Flux 0 or π in the Hubbard model on a chain with triangles and five sites per cell

Spin-½ electrons move on an infinite one-dimensional lattice with sites A, B, C, D and E in each cell. Each cell's bonds, with the far end's cell offset in brackets, are of four types:
  α: A–B, A–C
  β: B–C
  γ: B–D, B–E, C–D, C–E
  δ: E–D(1)
Coordination numbers are 2 for A, 4 for B and C, and 3 for D and E.

  H = −Σ_bonds t T_ij + Σ_sites U d_i,

with T_ij = Σ_σ (c†_iσ c_jσ + h.c.), n_i = n_i↑ + n_i↓ and d_i = n_i↑ n_i↓. Here t = 1 and U = 8. In a second model t has the opposite sign on B–D and B–E, in every cell. Which has the lower ground-state energy per site e, at n = 4/5, 1, 6/5, 8/5 and 9/5 electrons per site?

Bounds are rounded outwards (lower ones down, upper ones up), and a tiny safety margin can shift even round values. Gaps come from the printed numbers.

Only the product of signs around a ring matters. The mean diagonal element of the k-th power of the matrix −t_ij sums closed walks of k steps. For k = 2 to 5 it is 3.2, −3.6, 23.2 and −46 in the first model, and 3.2, 1.2, 16.8 and 18 in the second, so rings of three sites tell them apart.

Lower bounds come from Anderson's argument. In a symmetry-averaged state equivalent terms have equal means, so one cell of H − μ Σ n_i has the same mean as any cluster operator h with the same total coefficient for each type of term. That mean is at least the lowest level of h over all particle numbers, or the sum of these if several clusters share h. The equivalent sites are B ~ C and D ~ E. In the second model the symmetries may change signs of c, so within a type a hopping on a reversed bond counts with a minus sign. The coefficients are optimized on the sites A0 B0 C0 D0 (I) and B0 C0 E0 D1 (II), and then on A0 B0 C0 E0 A1 B1 C1 D1, there with T_ij and S_i·S_j allowed on further pairs (S_i the spin at i), in 4 s a point. Sites are named by position, so B1 is site B of cell 1. Upper bounds are from matrix-product states of bond dimension up to 56. The gap between the two is given relative to the energy that the upper bound gains over uncorrelated sites, filled at random so as to minimize just the on-site terms.

For the first model at n = 6/5, with sites numbered from 1 as listed, the coefficients on four sites, at μ = 6.5, round to
  h on I = −2(T_12 + T_13)/2 − 0.96 T_23 − 2.23(T_24 + T_34)/2 + 8 d_1 + 11.85(d_2 + d_3)/2 + 4.7 d_4 − 6.5 n_1 − 9.6(n_2 + n_3)/2 − 3.73 n_4.
  h on II = −0.04 T_12 − 1.77(T_13 + T_23)/2 − T_34 + 4.15(d_1 + d_2)/2 + 8.33 d_3 + 2.97 d_4 − 3.4(n_1 + n_2)/2 − 7 n_3 − 2.27 n_4.
With 0, 1, 2, … electrons the lowest levels are about 0.00, −7.85, −14.60, −18.97, −21.680, −21.680, −20.28, −18.00, −15.11 on I; 0.00, −7.47, −10.70, −12.51, −14.008, −14.009, −13.75, −12.46, −9.89 on II. The proved minima give e ≥ [−21.6800 − 14.0095 + 6.5 × 6]/5 ≥ 0.662.

For the second, the coefficients on four sites, at μ = 6.22, round to
  h on I = −T_12 − T_13 − 0.67 T_23 + 0.18 T_24 − 0.18 T_34 + 8 d_1 + 3.09 d_2 + 3.09 d_3 + 0.48 d_4 − 6.22 n_1 − 2.58 n_2 − 2.58 n_3 − 0.25 n_4.
  h on II = −0.33 T_12 + 1.82 T_13 − 1.82 T_23 − T_34 + 4.91 d_1 + 4.91 d_2 + 15.33 d_3 + 0.19 d_4 − 3.64 n_1 − 3.64 n_2 − 12.01 n_3 − 0.18 n_4.
The levels are about 0.00, −6.79, −10.81, −12.42, −12.788, −12.791, −12.37, −11.12, −8.60 on I; 0.00, −12.79, −17.93, −21.41, −21.763, −21.764, −21.63, −18.90, −13.60 on II. The proved minima give e ≥ [−12.7909 − 21.7639 + 6.22 × 6]/5 ≥ 0.553. A separate certificate, not shown, has less rounded coefficients, and its own minima over all particle numbers give 0.554.

The table's other lower bounds, including all those on 8 sites, come from separate certificates that are not shown. Unless stated otherwise, what follows uses the better lower bound in each row.
n | model | lower bound, 4 sites | lower bound, 8 sites | upper bound | uncorrelated sites | gap
4/5 | first | −1.057 | −0.962 | −0.850 | 0 | 13%
4/5 | second | −1.026 | −0.931 | −0.877 | 0 | 6.2%
1 | first | −0.579 | −0.507 | −0.400 | 0 | 27%
1 | second | −0.630 | −0.578 | −0.445 | 0 | 30%
6/5 | first | 0.662 | 0.774 | 0.870 | 1.600 | 13%
6/5 | second | 0.554 | 0.594 | 0.747 | 1.600 | 18%
8/5 | first | 3.951 | 4.023 | 4.058 | 4.800 | 4.7%
8/5 | second | 3.806 | 3.891 | 3.933 | 4.800 | 4.8%
9/5 | first | 5.902 | 5.928 | 5.951 | 6.400 | 5.1%
9/5 | second | 5.799 | 5.831 | 5.854 | 6.400 | 4.2%

The second energy minus the first lies, at
  n = 4/5: between −0.931 + 0.850 = −0.081 and −0.877 + 0.962 = 0.085, so these bounds do not decide. The trial energies differ by −0.027.
  n = 1: between −0.578 + 0.400 = −0.178 and −0.445 + 0.507 = 0.062, so these bounds do not decide. The trial energies differ by −0.045.
  n = 6/5: between 0.594 − 0.870 = −0.276 and 0.747 − 0.774 = −0.027, so the second model is lower.
  n = 8/5: between 3.891 − 4.058 = −0.167 and 3.933 − 4.023 = −0.09, so the second model is lower.
  n = 9/5: between 5.831 − 5.951 = −0.12 and 5.854 − 5.928 = −0.074, so the second model is lower.
The 4-site bounds already decide n = 8/5 and 9/5.